Order of two Bloch levels at Γ in a tetragonal lattice with space group P4₂nm

A particle in the infinite continuum has H = −∇² + V, with

V = −0.8 C₁ + 0.6 C₂ + 0.6 C₃ + 1.5 C₄
C₁ = cos x cos y
C₂ = cos x cos z + cos y cos z
C₃ = cos x sin z + cos y sin z
C₄ = sin x sin y cos z

The coordinates are the phases bᵢ·r of the cell's reciprocal basis, so ∇² = ∂x² + ∂y² + 1.5∂z², with energies in units of ħ²b₁²/2m. Reciprocal vectors G = (h, j, l) have integer entries, and |G|² = h² + j² + 1.5l².

At Bloch vector k = (0, 0, 0), sector A is odd under (x, y, z) → (−y, −x, z) and (−x + π, y + π, z + π). Sector B is even under (−y, −x, z), and odd under (−x + π, y + π, z + π). Bound their lowest levels, E_A and E_B, and Δ = E_B − E_A.

Bounds are rounded outwards (lower ones down, upper ones up). Percentages, and bounds on Δ for this V, come from the printed numbers.

Term by term V ≥ −(0.8×1 + 0.6×2 + 0.6×2 + 1.5×1) = −4.7, and subdividing the cell proves V ≥ v = −2.5.

Sector A has symmetrized waves of kinetic energy 1, 5, 5.5, …, of which 15 are needed.

function | kinetic energy t | mean square
f₁ = cos x − cos y | 1 | 1
f₂ = cos 2x cos y − cos x cos 2y | 5 | 1/2
f₃ = cos 2x cos z − cos 2y cos z | 5.5 | 1/2
f₄ = cos 2x sin z − cos 2y sin z | 5.5 | 1/2
f₅ = sin 2x sin y cos z − sin x sin 2y cos z | 6.5 | 1/4
f₆ = cos x cos 2z − cos y cos 2z | 7 | 1/2
f₇ = cos 3x − cos 3y | 9 | 1
f₈ = sin 3x sin y − sin x sin 3y | 10 | 1/2
f₉ = cos 2x cos y cos 2z − cos x cos 2y cos 2z | 11 | 1/4
f₁₀ = cos 3x cos 2y − cos 2x cos 3y | 13 | 1/2
f₁₁ = sin 3x sin 2y cos z − sin 2x sin 3y cos z | 14.5 | 1/4
f₁₂ = cos 3x cos 2z − cos 3y cos 2z | 15 | 1/2
f₁₃ = sin 3x sin y cos 2z − sin x sin 3y cos 2z | 16 | 1/4
f₁₄ = sin 3x sin y sin 2z − sin x sin 3y sin 2z | 16 | 1/4
f₁₅ = cos 3x cos 2y cos 2z − cos 2x cos 3y cos 2z | 19 | 1/4

C₁f₁ = −(1/2) f₁ + (1/2) f₂
C₂f₁ = (1/2) f₃
C₃f₁ = (1/2) f₄
C₄f₁ = (1/2) f₅
Vf₁ = 0.4 f₁ − 0.4 f₂ + 0.3 f₃ + 0.3 f₄ + 0.75 f₅
C₁f₅ = −(1/4) f₅ + (1/4) f₁₁
C₂f₅ = (1/4) f₈ + (1/4) f₁₃
C₃f₅ = (1/4) f₁₄
C₄f₅ = (1/8) f₁ + (1/8) f₂ + (1/8) f₆ − (1/8) f₇ + (1/8) f₉ + (1/8) f₁₀ − (1/8) f₁₂ + (1/8) f₁₅
Vf₅ = 0.1875 f₁ + 0.1875 f₂ + 0.2 f₅ + 0.1875 f₆ − 0.1875 f₇ + 0.15 f₈ + 0.1875 f₉ + 0.1875 f₁₀ − 0.2 f₁₁ − 0.1875 f₁₂ + 0.15 f₁₃ + 0.15 f₁₄ + 0.1875 f₁₅

So f₁ has energy θ = 1 + 0.4 = 1.4, and squared couplings (after normalization) w₂ = 0.4²/2 = 0.08, w₃ = 0.3²/2 = 0.045, w₄ = 0.3²/2 = 0.045 and w₅ = 0.75²/4 = 0.140625. Orthogonal to f₁ and f₅, H ≥ t + v ≥ 5 − 2.5 = 2.5. So E = 1.248 is a lower bound if the Schur complement of H − E on f₁ and f₅ is nonnegative. Each other function lowers that by at most the product of its couplings over t + v − E, which leaves [[a, b], [b, c]], with
a = 0.152 − 0.08/1.252 − 0.09/1.752 ≥ 0.0367
c = 1.363 − (9/512)/1.252 − (9/512)/3.252 − (9/256)/5.252 − 0.01125/6.252 − (9/1024)/7.252 − (9/512)/9.252 − 0.01/10.752 − (9/512)/11.252 − 0.01125/12.252 − (9/1024)/15.252 ≥ 1.3279
|b| = |0.1875 + 0.0375/1.252| ≤ 0.2175
As a > 0 and ac ≥ b², E_A ≥ 1.248. From above, f₁ + u f₅ has energy (1.4 + 0.375 u + 1.675 u²)/(1 + 0.25 u²), and u = −0.14 gives E_A ≤ 1.374.

Sector B starts at t = 1, 1.5, 1.5, …, of which 13 are needed.

function | t | mean square
g₁ = cos x + cos y | 1 | 1
g₂ = cos z | 1.5 | 1/2
g₃ = sin z | 1.5 | 1/2
g₄ = sin x sin y | 2 | 1/4
g₅ = cos x cos y cos z | 3.5 | 1/8
g₆ = cos x cos y sin z | 3.5 | 1/8
g₇ = cos 2x cos y + cos x cos 2y | 5 | 1/2
g₈ = cos 2x cos z + cos 2y cos z | 5.5 | 1/2
g₉ = cos 2x sin z + cos 2y sin z | 5.5 | 1/2
g₁₀ = sin 2x sin y cos z + sin x sin 2y cos z | 6.5 | 1/4
g₁₁ = cos x cos 2z + cos y cos 2z | 7 | 1/2
g₁₂ = cos x sin 2z + cos y sin 2z | 7 | 1/2
g₁₃ = sin x sin y cos 2z | 8 | 1/8

C₁g₁ = (1/2) g₁ + (1/2) g₇
C₂g₁ = g₂ + 2 g₅ + (1/2) g₈
C₃g₁ = g₃ + 2 g₆ + (1/2) g₉
C₄g₁ = (1/2) g₁₀
Vg₁ = −0.4 g₁ + 0.6 g₂ + 0.6 g₃ + 1.2 g₅ + 1.2 g₆ − 0.4 g₇ + 0.3 g₈ + 0.3 g₉ + 0.75 g₁₀
C₁g₂ = g₅
C₂g₂ = (1/2) g₁ + (1/2) g₁₁
C₃g₂ = (1/2) g₁₂
C₄g₂ = (1/2) g₄ + (1/2) g₁₃
Vg₂ = 0.3 g₁ + 0.75 g₄ − 0.8 g₅ + 0.3 g₁₁ + 0.3 g₁₂ + 0.75 g₁₃

Here θ = 1 − 0.4 = 0.6, and w₂ = 0.6²/2 = 0.18, w₃ = 0.6²/2 = 0.18, w₅ = 1.2²/8 = 0.18, w₆ = 1.2²/8 = 0.18, w₇ = 0.4²/2 = 0.08, w₈ = 0.3²/2 = 0.045, w₉ = 0.3²/2 = 0.045 and w₁₀ = 0.75²/4 = 0.140625. Keeping g₁ and g₂, with E = −1.14 below 1.5 − 2.5:
a = 1.74 − 0.18/0.14 − 0.36/2.14 − 0.08/3.64 − 0.09/4.14 − 0.140625/5.14 ≥ 0.214
c = 1.32 − 0.140625/0.64 − 0.08/2.14 − 0.09/5.64 − 0.0703125/6.64 ≥ 1.036
|b| = |0.3 + 0.12/2.14| ≤ 0.357
As a > 0 and ac ≥ b², E_B ≥ −1.14. From above, g₁ + u g₂ has energy (0.6 + 0.6 u + 0.75 u²)/(1 + 0.5 u²), and u = −0.56 gives E_B ≤ 0.44.

So far −2.514 ≤ Δ ≤ −0.808, which already puts B lower. Now let P project on a sector's n functions of least kinetic energy, listed above or not. Ritz's upper bound ignores the rest. Schur's lower bound keeps the couplings to them, but lowers V to −2.5 among them. Aronszajn's lowers W = V + 2.5 ≥ 0 to WP(PWP)⁻¹PW, and also bounds the second level, which Temple's inequality needs.

sector | n | Ritz (upper) | Schur | Aronszajn | Temple | (upper − best lower)/splitting | time
A | 1 | 1.40 | 1.23 | 1.24 | 1.13 | 13% | 4 ms
A | 4 | 1.353 | 1.293 | 1.295 | 1.291 | 4.5% | 4 ms
A | 9 | 1.3234 | 1.3221 | 1.3222 | 1.3205 | 0.094% | 4 ms
A | 21 | 1.322420 | 1.322401 | 1.322401 | 1.322339 | 0.0015% | 5 ms
B | 1 | 0.60 | −1.23 | −1.05 | no bound | 129% | 4 ms
B | 3 | 0.31 | −0.67 | −0.54 | no bound | 67% | 4 ms
B | 7 | 0.108 | 0.013 | 0.023 | −0.256 | 6.7% | 4 ms
B | 16 | 0.0502 | 0.0465 | 0.0467 | 0.0219 | 0.27% | 5 ms
B | 37 | 0.047254 | 0.047197 | 0.047199 | 0.046429 | 0.0043% | 8 ms
B | 82 | 0.04720452 | 0.04720440 | 0.04720440 | 0.04720150 | 9.4×10⁻⁶% | 16 ms

Hence −1.27521560 ≤ Δ ≤ −1.27519648, and B is lower. Among all the levels at this k (uncertified), E_A is band 6 and E_B is band 2.

First-order perturbation theory gives Δ = −0.8. Second order gives 1.4 − 0.08/4 − 0.09/4.5 − 0.140625/5.5 ≈ 1.3344 for A, which is provably too high, by about 0.94% of |Δ|. For B it gives 0.6 − 0.36/0.5 − 0.36/2.5 − 0.08/4 − 0.09/4.5 − 0.140625/5.5 ≈ −0.3296, which is provably too low, by about 30% of |Δ|.

With λV in place of V, the two unrounded second-order sums predict Δ ≈ −0.8 λ − 0.864 λ².

λ | predicted | certified Δ
−1 | −0.0640 | [0.174, 0.175]
0.25 | −0.254 | [−0.247, −0.246]
0.5 | −0.616 | [−0.560, −0.559]
1 | −1.66 | [−1.28, −1.27]
2 | −5.06 | [−2.80, −2.79]
4 | −17.0 | [−5.35, −5.34]